Ground state of 5 logarithmic charges on the half-line x > −2 beside 2 fixed charges

5 classical unit charges move on the half-line x > −2, with the pair energy −ln|x − x′|. Each also has the energy U(x) = x − 2 ln|x + 2| − 2 ln|x|, from a uniform field, a charge 2 fixed at −2 and a charge 2 fixed at 0. Find the lowest energy E₀, and how many charges lie on each side of 0.

Bounds, including the cost of any other n, are rounded outwards (lower ones down, upper ones up). Gaps come from the printed bounds.

With the order fixed, and the number n of charges left of 0, every term is convex, so the energy lies above its tangent plane and a stationary point is that sector's minimum. Following Stieltjes, let y = Π(x − x_i). The force on x_i from the other mobile charges is y″/(2y′), and must equal U′ = 1 − 2/(x + 2) − 2/x. So (x² + 2x)y″ + (−2x² + 4x + 8)y′ vanishes at all 5 zeros of y, and is a multiple of y. The leading power fixes the factor as −10x + λ, with λ still free.

Moving −10xy to the left leaves a tridiagonal eigenvalue problem for λ:
1 ↦ 10x
x ↦ 8x² + 4x + 8
x² ↦ 6x³ + 10x² + 20x
x³ ↦ 4x⁴ + 18x³ + 36x²
x⁴ ↦ 2x⁵ + 28x⁴ + 56x³
x⁵ ↦ 40x⁵ + 80x⁴
The leading minors of λ minus this matrix, by the three-term recursion, are
λ
λ² − 4λ − 80
λ³ − 14λ² − 200λ + 800
λ⁴ − 32λ³ − 164λ² + 5264λ + 2880
λ⁵ − 60λ⁴ + 508λ³ + 12992λ² − 99712λ − 259840
λ⁶ − 100λ⁵ + 2748λ⁴ − 2208λ³ − 593152λ² + 2886400λ + 9932800

The last has 6 real roots. Each gives a y with a different n, as isolating its zeros in interval arithmetic shows, so every sector is covered. Σx and E use the unrounded zeros.
λ | Σx | zeros | n | E, at least
−13.106 | 26.553 | 1.224, 2.679, 4.612, 7.189, 10.848 | 0 | −20.3264
−2.349 | 21.174 | −1.368, 1.934, 3.913, 6.512, 10.184 | 1 | −22.323205
8.666 | 15.667 | −1.548, −0.954, 3.027, 5.714, 9.428 | 2 | −21.1448
20.925 | 9.538 | −1.651, −1.206, −0.66, 4.602, 8.452 | 3 | −16.7854
34.95 | 2.525 | −1.721, −1.368, −0.932, −0.47, 7.016 | 4 | −8.9580
50.914 | −5.457 | −1.772, −1.483, −1.124, −0.728, −0.349 | 5 | 2.7857
Each sector attains its E, so −22.323205 ≤ E₀ ≤ −22.323204, with n = 1. Any other n costs at least 1.1 more. For n = 1, y ≈ x⁵ − 21.17x⁴ + 140.7x³ − 279.4x² − 201.7x + 686.8.

Cluster bounds, for comparison. Averaging over all subsets of m charges, E is 20/(m(m − 1)) times the mean energy of a subset in the weaker field tU, with t = (m − 1)/4. The same equation gives a subset's minimum. The last column is the gap per pair, relative to the unit coupling.
m | t | best positions | minimum | factor | lower bound | gap
2 | 1/4 | −1.331, 6.904 | −2.71642 | 10 | −27.165 | 48%
3 | 1/2 | −1.354, 3.395, 8.647 | −7.47160 | 10/3 | −24.906 | 26%
4 | 3/4 | −1.364, 2.395, 5.297, 9.581 | −14.03718 | 5/3 | −23.396 | 11%